Seven pairs in 14 levels with a shell gap, with two bands

A grain has 14 twofold levels at ε₁, …, ε₁₄ = 0, 1, 2, 3, 4, 5, 6, 8, 9, 10, 11, 12, 13, 14. With b_i† creating a pair in level i and n_i = b_i†b_i = 0 or 1, H = Σ 2ε_i n_i − Σ G_ij b_i†b_j, where G_ij = 0.5 among odd levels, 0.25 among even ones and 0.1 between the two. Bound the lowest energy E of 14 electrons that are all paired (3,432 states).

Bounds are rounded outwards (lower ones down, upper ones up). Gaps come from the printed numbers.

The best single filling of seven levels gives E ≤ 42 − 2.75 = 39.25. Second-order perturbation theory lowers that by 0.5²/6 + 0.5²/10 + 0.5²/10 + 0.5²/14 + … (49 terms) ≈ 0.293, to 38.957, which the bounds below show to be over E. ⟨H⟩ is linear in the positive matrix P_ij = ⟨b_i†b_j⟩ of trace 7, and a single pair's energies are ≥ −0.71, 1.70, 3.43, 5.73, …, so E ≥ 7·(−0.71) = −4.97. Yang's cap of 7·8/14 = 4 on P's eigenvalues gives E ≥ 4·(−0.71) + 3·1.70 ≥ 2.26.

Projected BCS gives E ≤ 38.9319 and diagonalization gives E ≤ 38.8851, a gain of 0.3649 on the single filling, and gaps are shares of that. Minimizing ⟨H⟩ under more and more conditions that every state obeys (⪰ 0 marks a Gram matrix) gives lower bounds:
(1) P ⪰ 0, ⟨n_i⟩ ≤ 1 and Σ⟨n_i⟩ = 7 (105 moments, 5 s): E ≥ 27.2463, gap 3190%. This optimum has |P(1,2)| = 1.00, above √((1 − ⟨n₁⟩)(1 − ⟨n₂⟩)) = √((1 − 1.00)(1 − 1.00)), which (2) forbids.
(2) Holes, ⟨b_i b_j†⟩ ⪰ 0 (105 moments, 40 ms): E ≥ 38.8800, gap 1.4%.
(3) Positive density matrices for all 91 sets of two levels (196 moments, 0.2 s): E ≥ 38.8800, no gain to these digits.
(4) ⟨n_i n_j⟩ ⪰ 0 and Σ_j ⟨n_i n_j⟩ = 7⟨n_i⟩ (196 moments, 0.3 s): E ≥ 38.8800, no gain to these digits.
(5) The 28 matrices ⟨m b_i†b_j + (1 − m) b_j b_i†⟩ ⪰ 0, with m = n_k or 1 − n_k and i, j ≠ k (196 moments, 0.4 s): E ≥ 38.8800, no gain to these digits.
(6) Both halves of (5) separately, with Σ_(k≠i,j) ⟨n_k b_i†b_j⟩ = 6 P_ij for i ≠ j (1,288 moments, 2 s): E ≥ 38.8822, gap 0.79%.
At (5), dropping (2) gives 38.8643, (3) gives 38.8800 and (4) gives 38.8800.

Some of the moments at some of these optima (uncertified), beside the trial states':
optimum | (1) | (2) | (4) | (6) | projected BCS | diagonalization
⟨n₁⟩ | 1.00 | 1.00 | 1.00 | 1.00 | 1.00 | 1.00
⟨n₄⟩ | 1.00 | 1.00 | 1.00 | 1.00 | 1.00 | 1.00
⟨n₅⟩ | 1.00 | 0.99 | 0.99 | 0.99 | 0.99 | 0.99
⟨n₆⟩ | 1.00 | 1.00 | 1.00 | 1.00 | 1.00 | 1.00
⟨n₇⟩ | 0.79 | 0.98 | 0.98 | 0.98 | 0.98 | 0.98
⟨n₈⟩ | 0.04 | 0.01 | 0.01 | 0.01 | 0.004 | 0.01
⟨n₉⟩ | 0.09 | 0.02 | 0.02 | 0.02 | 0.02 | 0.02
⟨n₁₀⟩ | 0.01 | 0.002 | 0.002 | 0.002 | 0.001 | 0.002
⟨n₁₁⟩ | 0.04 | 0.01 | 0.01 | 0.01 | 0.01 | 0.01
⟨n₁₄⟩ | 0.005 | 0.0007 | 0.0007 | 0.0007 | 0.0004 | 0.0007
P(7,1) | 0.89 | 0.01 | 0.01 | 0.01 | 0.01 | 0.01
P(7,6) | 0.89 | 0.01 | 0.01 | 0.01 | 0.01 | 0.01
P(7,8) | 0.17 | 0.04 | 0.04 | 0.04 | 0.04 | 0.04
P(7,9) | 0.26 | 0.11 | 0.11 | 0.10 | 0.09 | 0.10
P(7,14) | 0.06 | 0.01 | 0.01 | 0.01 | 0.01 | 0.01
P's top eigenvalue | 7.00 | 1.06 | 1.06 | 1.05 | 1.05 | 1.05

In all, E is 38.8822 to 38.8851, with the lower bound from step (6), whose own certificate isn't printed. Other sectors are bounded by separate runs of step (6) and of the trial states. A single electron added to level 8 blocks it and brings ε = 8, for an energy of 46.9198 to 46.9217, while 7 pairs have 38.8822 to 38.8851 and 8 have 54.6100 to 54.6139. The first minus the mean of the other two, an odd–even difference, is 0.1703 to 0.1756, so an unpaired electron in this level costs energy.